Building a superpotential for the exponential well, one function at a time

In the continuum in three dimensions, H = −∇² + V(r) (ħ = 1, mass ½), with V(r) = −3e^(−r). Bound the lowest level E with ℓ = 0 by factorizing H. Errors are relative to the binding energy.

Bounds are rounded outwards (lower ones down, upper ones up). Errors come from the printed numbers, unless stated otherwise.

For ℓ = 0 and any φ(r), let A = d/dr − 1/r + φ. On reduced radial functions H = A†A + L, where L = V + φ′ + 2φ/r − φ², so E ≥ inf L (Barta), as A†A ≥ 0. If the solution of Au = 0 has a finite norm and energy, it gives the upper bound ⟨L⟩. Maximizing inf L is a convex problem. Of 27 candidate terms, each step adds the one that does best and can be rounded and proved in interval arithmetic, with near ties going to the shorter formula. A few of the others, picked by rank, are compared with it, using unrounded and uncertified optima. The tables give each step's bounds, L at a few radii, and the time to round and prove the lower bound. Errors are measured from the middle of the node count's interval.

1. Alone, r e^(−0.5r) leaves an error of 71%. Using r/√(0.25 + r²) instead would make it 1.6 times as large, and using 1/(10 + r) instead would make it 1.7 times as large. With φ = 0.93r e^(−0.5r), L = 2.79e^(−0.5r) − 0.465r e^(−0.5r) − 3e^(−r) − 0.8649r²e^(−r) ≥ −0.228, tightest at r ≈ 2.8.
2. Adding r/√(0.25 + r²) removes 72% of the error. That gain would be 94% as large with a constant, 82% with r/(0.25 + r²) and 75% with r e^(−4r²). With φ = 0.5r e^(−0.5r) + 0.24r/√(0.25 + r²), L = 0.72/√(0.25 + r²) + 1.5e^(−0.5r) − 0.25r e^(−0.5r) − 0.0576r²/(0.25 + r²) − 0.24r²e^(−0.5r)/√(0.25 + r²) − 0.24r²/(0.25 + r²)^(3/2) − 3e^(−r) − 0.25r²e^(−r) ≥ −0.16, tightest at r ≈ 1.9. Here u = r exp(−0.24√(0.25 + r²) + 2e^(−0.5r) + r e^(−0.5r)).
3. Adding r/(100 + r²) removes 71% of the error. That gain would be 99% as large with r e^(−0.1r), 3.9% with 1/r and 2.8% with 1/(10 + r). With φ = 0.43r e^(−0.5r) + 0.25r/√(0.25 + r²) + 2.83r/(100 + r²), φ′ = 0.215(2 − r)e^(−0.5r) + 0.5/(1 + 4r²)^(3/2) − 2.83(10 + r)(r − 10)/(100 + r²)² and L ≥ −0.141, tightest at r ≈ 1.2 and 3.5.
4. Adding r e^(−0.25r²) removes 33% of the error. That gain would be 73% as large with r/(25 + r²). With φ = 0.38r e^(−0.5r) + 0.259r/√(0.25 + r²) + 3.6r/(100 + r²) + 0.021r e^(−0.25r²), φ′ = 0.19(2 − r)e^(−0.5r) + 0.518/(1 + 4r²)^(3/2) − 3.6(10 + r)(r − 10)/(100 + r²)² + 0.0105(2 − r²)e^(−0.25r²) and L ≥ −0.1385, tightest at r ≈ 1.3 and 2.7.
5. Adding 1/r removes 45% of the error. That gain would be 99% as large with 1/√r. With φ = 0.4r e^(−0.5r) + 0.21r/√(0.25 + r²) + 4.57r/(100 + r²) + 0.0334r e^(−0.25r²) + 0.0003/r, φ′ = 0.2(2 − r)e^(−0.5r) + 0.42/(1 + 4r²)^(3/2) − 4.57(10 + r)(r − 10)/(100 + r²)² + 0.0167(2 − r²)e^(−0.25r²) − 0.0003/r² and L ≥ −0.1362, tightest at r ≈ 0.91, 2.6 and 6.4.

A validated node count gives −0.13340949 < E < −0.13340948.
step | lower | error | upper | error | L(0.3) | L(1.2) | L(2.3) | L(4.1) | L(9) | time
1 | −0.228 | 71% | u ∉ L² | – | 0.001 | −0.054 | −0.215 | −0.177 | −0.025 | 20 ms
2 | −0.16 | 20% | −0.1277 | 4.3% | 0.066 | −0.152 | −0.158 | −0.124 | −0.039 | 50 ms
3 | −0.141 | 5.7% | −0.13326 | 0.11% | 0.0283 | −0.1409 | −0.1372 | −0.1395 | −0.1068 | 0.1 s
4 | −0.1385 | 3.8% | −0.133310 | 0.075% | 0.0315 | −0.1382 | −0.1381 | −0.1376 | −0.1335 | 0.2 s
5 | −0.1362 | 2.1% | −0.1334001 | 0.0070% | −0.0750 | −0.1337 | −0.1355 | −0.1338 | −0.1347 | 0.2 s

Refitting without one term multiplies the final unrounded error by 23 (r e^(−0.5r)), 8.4 (r/√(0.25 + r²)), 5.9 (r/(100 + r²)), 2.6 (r e^(−0.25r²)) and 1.8 (1/r). At step 5 the dual optimum (uncertified), the lowest-energy distribution that these terms can't rule out, puts probabilities 0.0008, 0.2822, 0.6045 and 0.1125 at r ≈ 0.0660, 0.918, 2.70 and 6.14. Its ⟨r⟩ ≈ 2.58 and ⟨V⟩ ≈ −0.463 compare with the true 2.61 and −0.458.